Pairing of 8 active electrons in shells of a circular disc: quasi-spin bounds

Above four frozen levels, the model keeps four levels at ε = 0, 0.8, 1.7, 3 (in model units), with room for Ω = 2, 2, 2, 2 time-reversed pairs. All 8 electrons are paired (seniority 0). With p_j pairs in level j, and S₊ = Σ S_j₊ creating a pair in any state,
H = 1.6 p₂ + 3.4 p₃ + 6 p₄ − G S₊S₋, G = 0.2.
Bound the lowest energy E in this sector.

Bounds are rounded outwards (lower ones down, upper ones up), and the terms that go into them to the safe side. Gaps come from the printed numbers, unless stated otherwise.

The levels are quasi-spins 1, 1, 1, 1, with S_j₊S_j₋ = p_j(Ω_j − p_j + 1). The Fermi sea p = (2, 2, 0, 0) gives E ≤ 3.2 − 0.2·(2·1 + 2·1) = 2.4. The total quasi-spin is ≤ 4, so its Casimir gives S₊S₋ ≤ 4·5 = 20 and E ≥ 3.2 − 0.2·20 = −0.8. The state φ that attains 20 fills each level to 1/2, and has energy (1/2)·22 − 4 ≤ 7.000.

Cauchy–Schwarz. With weights w = 0.35, 0.34, 0.22, 0.09 of sum 1, S₊S₋ ≤ Σ S_j₊S_j₋/w_j, so H ≥ Σ f_j(p_j) with convex f_j:
f₁ = −(0.2/0.35) p(3 − p), increments −1.143, 0
f₂ = 1.6 p − (0.2/0.34) p(3 − p), increments 0.424, 1.600
f₃ = 3.4 p − (0.2/0.22) p(3 − p), increments 1.582, 3.400
f₄ = 6 p − (0.2/0.09) p(3 − p), increments 1.556, 6.000
The 4 smallest increments end at 1.556 (next: 1.582) and give p = (2, 1, 0, 1), so E ≥ −1.1429 + 0.4235 + 0 + 1.5555 ≥ 0.836.

Pair vibrations (RPA). Close the lowest two levels, with four pairs and energy 3.2. Let b = S_j₋/√Ω_j above and S_j₊/√Ω_j below. Then b†b is at most the number of excitations and [b, b†] ≤ 1, so Bogoliubov's sum of squares for true bosons, if stable, still bounds H from below. Give the bosons the coupling 0.17, and bound the other 0.03 of G by the Casimir. The modes solve
2/z + 2/(z − 1.6) + 2/(3.4 − z) + 2/(6 − z) = 1/0.17.
At z = 2.4051 the left side is at most 0.83157 + 2.48417 + 2.01026 + 0.55635 < 1/0.17, so this chemical potential is stable, and the roots below that are ≤ 0.3109 and 2.4051. Their shifts from the closed levels give the zero-point energy, so E ≥ 3.2 − (0.3109 − 0) − (2.4051 − 1.6) − 0.03·20 ≥ 1.484.

Two-level pieces. Write H as a sum of three pieces, each with one step of the spectrum and a share of G, so that E is at least the sum of their minima. With q pairs above level k, a piece is tridiagonal in q, for two quasi-spins that Perron–Frobenius makes maximal.
k | piece | quasi-spins | q | lowest ≥
1 | 1.6 q − 0.01 S₊S₋ | 1, 3 | 2 to 4 | 3.0784
2 | 1.8 q − 0.174 S₊S₋ | 2, 2 | 0 to 4 | −1.2479
3 | 2.6 q − 0.016 S₊S₋ | 3, 1 | 0 to 2 | −0.1944
Piece 1 has diagonal (3.08, 4.66, 6.28) and off-diagonal −0.01·(√24, √24). Shifted by −3.0784, its pivots are 0.00160, 0.0816, 3.2 > 0.
Piece 2 has diagonal (−0.696, 0.06, 1.512, 3.66, 6.504) and off-diagonal −0.174·(4, 6, 6, 4). Shifted by 1.2479, its pivots are 0.552, 0.430, 0.226, 0.0895, 2.3 > 0.
Piece 3 has diagonal (−0.192, 2.376, 5.008) and off-diagonal −0.016·(√24, √24). Shifted by 0.1944, its pivots are 0.00240, 0.0104, 4.6 > 0.
Summing all three, E ≥ 1.636.

Barta. No off-diagonal element of H is positive, so E is at least the least local energy Hψ/ψ of any ψ > 0. With the amplitude Π x_j^p_j on each placement of the 4 pairs, Hψ/ψ = Σ 2ε_j p_j − G[4 + (Σ p_j/x_j)(Σ (Ω_j − p_j) x_j)]. For x = 1, 0.74, 0.2, 0.15, the five lowest of the 19 fillings p and the highest are
(2, 0, 2, 0): 6.8 − 0.2·(4 + 12·1.78) ≥ 1.728
(2, 2, 0, 0): 3.2 − 0.2·(4 + 4.7028·0.7) ≥ 1.741
(0, 0, 2, 2): 18.8 − 0.2·(4 + (70/3)·3.48) ≥ 1.760
(2, 1, 1, 0): 5 − 0.2·(4 + 8.3514·1.24) ≥ 2.128
(1, 1, 2, 0): 8.4 − 0.2·(4 + 12.3514·2.04) ≥ 2.560
(0, 2, 0, 2): 15.2 − 0.2·(4 + 16.0361·2.4) ≥ 6.702
So E ≥ 1.728.

The projected BCS state (S₁₊ + 0.57 S₂₊ + 0.1 S₃₊ + 0.045 S₄₊)⁴|0⟩/4! has a squared norm of about 0.127, the t⁴ coefficient of (1 + t)² (1 + 0.3249 t)² (1 + 0.01 t)² (1 + 0.002025 t)². It has ⟨p⟩ ≈ 1.96, 1.87, 0.141, 0.0292 and, from unrounded values, Σ 2ε_j⟨p_j⟩ ≤ 3.65048 and ⟨S₊S₋⟩ ≥ 7.79686, so E ≤ 3.65048 − 0.2·7.79686 ≤ 2.0912. Barta's least and greatest local energies Hψ/ψ for a converged ψ > 0 (19 components, 10 ms) give 2.0846 ≤ E ≤ 2.0847, with ⟨p⟩ ≈ 1.96, 1.87, 0.148, 0.0294. That upper bound is a gain of 0.3153 on the sea, of which this projected state misses 2.1%.

The column G = 0.2 gives the gap from each lower bound above to 2.0847, as a share of that gain. The other two use their own gains, and retuned, unrounded bounds.
method | G = 0.05 | G = 0.2 | G = 0.8 | time
Casimir | 5699% | 915% | 91% | <1 ms
Cauchy–Schwarz | 1596% | 396% | 117% | 50 ms
bosons | 5.2% | 191% | 56% | 60 ms
two-level pieces | 94% | 142% | 11% | 50 ms
Barta | 201% | 113% | 9.3% | 30 ms